7 repelling beads joined by 11 springs

Classical beads a to g move in three dimensions. Each of the springs ab, ac, bc, bd, be, cd, ce, cf, cg, de, fg has the energy r²/2, and each of the 21 pairs of beads adds 1/r, r being their distance. Springs can cross. Enclose the lowest energy E₀.

Bounds are rounded outwards (lower ones down, upper ones up), the best c down, and energies in other dimensions up. Unless stated otherwise, gaps come from the printed bounds, and shares of the gap are rounded so that they add up.

For any w > 0, 1/r ≥ m(w) − wr²/2 with m = (3/2)w^(1/3), and equality at w = 1/r³. Giving each pair a weight w leaves Σ m(w) plus a quadratic form in the positions, with the matrix Ω = L − L(w), where L is the springs' graph Laplacian and L(w) that of the weights. So Ω ⪰ 0 proves E₀ ≥ Σ m(w).

Equal weights. The degrees are 2, 4, 6, 3, 3, 2, 2, and det(λ − L) = λ(λ − 1)(λ − 2)(λ − 3)(λ − 4)(λ − 5)(λ − 7). Its lowest nonzero root, 1, must cover the eigenvalue 7w of L(w), so w = 0.1428 (rounded down) and E₀ ≥ 16.46.

Paths. There are 11, 10 pairs at graph distances D = 1, 2. Try w = c/D³. By Cauchy–Schwarz a pair's r² is at most D times the sum of r² along a shortest path, so it loads each spring there by c/D², shared equally among such paths. The loads, divided by c, are
cf cg: 1 + 4/4 = 2
ac: 1 + 3/4 = 1.75
cd ce: 1 + (5/2)/4 = 1.625
bc: 1 + 2/4 = 1.5
ab: 1 + 1/4 = 1.25
bd be: 1 + (1/2)/4 = 1.125
de fg: 1
Loads up to 1 keep Ω ⪰ 0, so c ≈ 0.5000. The unrounded c gives m ≈ 1.1906, 0.5953 and E₀ ≥ 19.04. Testing Ω directly allows c = 0.5714, for 19.91.

Free weights. E is convex in the Gram matrix of the beads, so its minimum in 6 dimensions is easy to find, and its unrounded distances give the best w, here rounded down.
pairs | D | r | w | m | r in 3D
ab | 1 | 1.053 | 0.856 | 1.4242 | 1.05
ac | 1 | 1.287 | 0.468 | 1.1646 | 1.29
bc | 1 | 1.094 | 0.763 | 1.3707 | 1.09
bd be | 1 | 1.024 | 0.93 | 1.4642 | 1.02
cd ce | 1 | 1.219 | 0.551 | 1.2297 | 1.22
cf cg | 1 | 1.314 | 0.44 | 1.1409 | 1.32
de | 1 | 0.967 | 1.1 | 1.5484 | 0.96
fg | 1 | 0.964 | 1.11 | 1.5531 | 0.96
ad ae | 2 | 1.907 | 0.144 | 0.7862 | 1.91
af ag | 2 | 2.221 | 0.0913 | 0.6754 | 2.22
bf bg | 2 | 2.360 | 0.076 | 0.6354 | 2.36
df dg ef eg | 2 | 2.309 | 0.0812 | 0.6495 | 2.21–2.41
Ω has the diagonal 0.205, 0.369, 2.787, 0.113, 0.113, 0.12, 0.12, and exact elimination finds only the positive pivots 0.205, 0.268, 0.02, 0.007, 0.001, 0.005. So E₀ ≥ 21.522. Weights of 14 digits (<0.01 s) give 21.5325, and with the best of 150 descents in 3D,
21.5325 ≤ E₀ ≤ 21.5375.

Relative to the upper bound, the gap is 24% with equal weights, 12% with paths, 7.6% with the best c and 0.023% with free weights. The relaxed optimum spans 4 dimensions (numerically), with Σx² = 5.94, 2.26, 0.468, 0.465 along its principal axes. The trial has Σx² = 5.97, 2.26, 0.927. Of the gap, from unrounded values, 0.1% is the quadratic form Ω, and the tangents lose 99.9%, led by the row of df (99.0%). The best energies found in 1D (25.2485) and in 2D (21.7951) obey the same bound.